Checking a proposed bound for the Ising model in a tilted field on a square

Each site has a spin ½ with Pauli matrices X, Y, Z, and a string is a product of these. A bound on the lowest eigenvalue E₀ is claimed by adding the numbered lines. Is the proof sound, and is the claim true?
  (a) H = 4Z₁Z₂ + 2Z₁Z₄ + 4Z₂Z₃ + Z₃Z₄ − 3X₁ − 3X₂ − 2X₃ − X₄ − 2Z₁ − Z₂ − Z₃ − Z₄
    (1) 2Z₁Z₄ − 2Z₁ − Z₄ ≥ −3, as the strings commute, and their product keeps the three terms from all being negative
    (2) 4Z₂Z₃ − Z₂ − Z₃ ≥ −4, as one term is frustrated
    (3) −3X₁ ≥ −3
    (4) −3X₂ + 4Z₁Z₂ ≥ −5, as these anticommute
    (5) −2X₃ + Z₃Z₄ ≥ −√5, as these anticommute
    (6) −X₄ ≥ −1
    Claim: E₀ ≥ −16 − √5
  (b) H = 2Z₁Z₂ + 3Z₁Z₄ − 3Z₂Z₃ − 3Z₃Z₄ − X₁ − 3X₂ − 2X₃ − 3X₄ − Z₁ − Z₂ − 2Z₃ − Z₄
    (1) 3Z₁Z₄ − Z₁ − Z₄ ≥ −3, as one term is frustrated
    (2) −X₁ + 2Z₁Z₂ ≥ −2, as when one string is ±1 the rest have mean 0
    (3) −3X₂ − 3Z₂Z₃ ≥ −3, as when one string is ±1 the rest have mean 0
    (4) −Z₂ ≥ −1
    (5) −2X₃ − 2Z₃ ≥ −2, as when one string is ±1 the rest have mean 0
    (6) −3X₄ − 3Z₃Z₄ ≥ −3, as when one string is ±1 the rest have mean 0
    Claim: E₀ ≥ −14
  (c) H = −3Z₁Z₂ − 3Z₁Z₄ − 3Z₂Z₃ − 3Z₃Z₄ − 4X₁ − 4X₂ − 4X₃ − 4X₄ − Z₁ − Z₂ − Z₃ − Z₄
    (1) −3Z₁Z₄ − Z₁ − Z₄ ≥ −3, as one term is frustrated
    (2) −4X₁ − 3Z₁Z₂ ≥ −5, as these anticommute
    (3) −4X₂ − Z₂ ≥ −√17, as these anticommute
    (4) −4X₃ − 3Z₂Z₃ ≥ −5, as these anticommute
    (5) −Z₃ ≥ −1
    (6) −4X₄ − 3Z₃Z₄ ≥ −5, as these anticommute
    Claim: E₀ ≥ −19 − √17

Proved bounds are rounded outwards (lower ones down, upper ones up). Percentages come from the rounded numbers as printed.

(a) Line by line:
(1) (Z₁Z₄)(−Z₁) = −Z₄, so when the first two terms are negative the third is positive. The cheapest term to give up leaves −3.
(2) (Z₂Z₃)(−Z₂) = −Z₃, so when the first two terms are negative the third is positive. The cheapest term to give up leaves −4.
(3) (−3X₁)² = 9, so the minimum is −3.
(4) (−3X₂ + 4Z₁Z₂)² = 25, so the minimum is −5.
(5) (−2X₃ + Z₃Z₄)² = 5, so the minimum is −√5.
(6) (−X₄)² = 1, so the minimum is −1.
The left sides add up to H. So the proof is sound, and E₀ ≥ −16 − √5 ≥ −18.2361.

For an upper bound, take these blocks side by side (unnormalized, with Z = 1 on ↑):
  |↑↑⟩ + 5|↑↓⟩ + |↓↓⟩ on sites 1 and 2, with ⟨X₁⟩ = ⟨X₂⟩ = 10/27, ⟨Z₁⟩ = 25/27, ⟨Z₂⟩ = −25/27, ⟨Z₁Z₂⟩ = −23/27
  |↑↑⟩ + 5|↑↓⟩ + |↓↓⟩ on sites 3 and 4, with ⟨X₃⟩ = ⟨X₄⟩ = 10/27, ⟨Z₃⟩ = 25/27, ⟨Z₄⟩ = −25/27, ⟨Z₃Z₄⟩ = −23/27
A term's mean is the product of its parts' means in the blocks. This gives ⟨H⟩ = 4·(−23/27) + 2·(25/27)·(−25/27) + 4·(−25/27)·(25/27) − 23/27 − 3·(10/27) − 3·(10/27) − 2·(10/27) − 10/27 − 2·(25/27) + 25/27 − 25/27 + 25/27 = −3320/243 ≤ −13.6625.

Hence −18.2361 ≤ E₀ ≤ −13.6625, a gap of 33% of the trial energy's depth below the spectrum's mean (at 0). Numerically (uncertified) E₀ ≈ −13.8960, so the lower bound has 95% of the slack.

(b) Line by line:
(1) (Z₁Z₄)(−Z₁) = −Z₄, so when the first two terms are negative the third is positive. The cheapest term to give up leaves −3.
(2) (−X₁ + 2Z₁Z₂)² = 5, so the minimum is −√5, not −2. It is reached where no one string is ±1.
(3) (−3X₂ − 3Z₂Z₃)² = 18, so the minimum is −3√2, not −3. It is reached where no one string is ±1.
(4) (−Z₂)² = 1, so the minimum is −1.
(5) (−2X₃ − 2Z₃)² = 8, so the minimum is −2√2, not −2. It is reached where no one string is ±1.
(6) (−3X₄ − 3Z₃Z₄)² = 18, so the minimum is −3√2, not −3. It is reached where no one string is ±1.
The left sides add up to H. With lines (2), (3), (5) and (6) corrected, the argument proves only E₀ ≥ −3 − √5 − 3√2 − 1 − 2√2 − 3√2 = −4 − 8√2 − √5 ≥ −17.5498, against the claimed −14.

For an upper bound, take these blocks side by side:
  |↑⟩ + 6|↓⟩ on site 1, with ⟨X₁⟩ = 12/37, ⟨Z₁⟩ = −35/37
  4|↑⟩ + |↓⟩ on site 2, with ⟨X₂⟩ = 8/17, ⟨Z₂⟩ = 15/17
  7|↑⟩ + |↓⟩ on site 3, with ⟨X₃⟩ = 7/25, ⟨Z₃⟩ = 24/25
  5|↑⟩ + |↓⟩ on site 4, with ⟨X₄⟩ = 5/13, ⟨Z₄⟩ = 12/13
This gives ⟨H⟩ = 2·(−35/37)·(15/17) + 3·(−35/37)·(12/13) − 3·(15/17)·(24/25) − 3·(24/25)·(12/13) − 12/37 − 3·(8/17) − 2·(7/25) − 3·(5/13) + 35/37 − 15/17 − 2·(24/25) − 12/13 ≤ −15.7179. That is below the claimed bound, so the claim is false.

Hence −17.5498 ≤ E₀ ≤ −15.7179, a gap of 12% of the trial energy's depth below the spectrum's mean (at 0). Numerically E₀ ≈ −15.7599, so the lower bound has 98% of the slack.

(c) Line by line:
(1) (−Z₁Z₄)(−Z₁) = Z₄, so when the first two terms are negative the third is negative too. The least value is −5, not −3.
(2) (−4X₁ − 3Z₁Z₂)² = 25, so the minimum is −5.
(3) (−4X₂ − Z₂)² = 17, so the minimum is −√17.
(4) (−4X₃ − 3Z₂Z₃)² = 25, so the minimum is −5.
(5) (−Z₃)² = 1, so the minimum is −1.
(6) (−4X₄ − 3Z₃Z₄)² = 25, so the minimum is −5.
The left sides add up to H. With line (1) corrected, the argument proves only E₀ ≥ −5 − 5 − √17 − 5 − 1 − 5 = −21 − √17 ≥ −25.1232, against the claimed −19 − √17 ≈ −23.1231.

For an upper bound, take these blocks side by side:
  7|↑↑⟩ + 2|↑↓⟩ + 2|↓↑⟩ + |↓↓⟩ on sites 1 and 2, with ⟨X₁⟩ = ⟨X₂⟩ = 16/29, ⟨Z₁⟩ = ⟨Z₂⟩ = 24/29, ⟨Z₁Z₂⟩ = 21/29
  7|↑↑⟩ + 2|↑↓⟩ + 2|↓↑⟩ + |↓↓⟩ on sites 3 and 4, with ⟨X₃⟩ = ⟨X₄⟩ = 16/29, ⟨Z₃⟩ = ⟨Z₄⟩ = 24/29, ⟨Z₃Z₄⟩ = 21/29
This gives ⟨H⟩ = −3·(21/29) − 3·(24/29)·(24/29) − 3·(24/29)·(24/29) − 3·(21/29) − 4·(16/29) − 4·(16/29) − 4·(16/29) − 4·(16/29) − 24/29 − 24/29 − 24/29 − 24/29 ≤ −20.5921. That does not contradict the claim.

On any set of mutually anticommuting strings P, Σ⟨P⟩² ≤ 1, because the operator Σ⟨P⟩P has the mean Σ⟨P⟩² and squares to that same number. These inequalities can be added with weights. The weighted sets
  1 × {X₁, Z₁}
  1 × {X₂, Z₂}
  3 × {Z₁Z₂, X₁}
  1 × {X₃, Z₃}
  3 × {Z₂Z₃, X₂}
  1 × {X₄, Z₄}
  3 × {Z₁Z₄, X₄}
  3 × {Z₃Z₄, X₃}
add up to 3⟨Z₁Z₂⟩² + 3⟨Z₁Z₄⟩² + 3⟨Z₂Z₃⟩² + 3⟨Z₃Z₄⟩² + 4⟨X₁⟩² + 4⟨X₂⟩² + 4⟨X₃⟩² + 4⟨X₄⟩² + ⟨Z₁⟩² + ⟨Z₂⟩² + ⟨Z₃⟩² + ⟨Z₄⟩² ≤ 16. By Cauchy–Schwarz, with each squared coupling divided by its coefficient in that sum,
  ⟨H⟩² ≤ 16·(9/3 + 9/3 + 9/3 + 9/3 + 16/4 + 16/4 + 16/4 + 16/4 + 1 + 1 + 1 + 1) = 512,
so E₀ ≥ −16√2 ≥ −22.6275. The claim is true, though its proof was not sound.

Hence −22.6275 ≤ E₀ ≤ −20.5921, a gap of 9.9% of the trial energy's depth below the spectrum's mean (at 0). Numerically E₀ ≈ −20.7481, so the lower bound has 92% of the slack.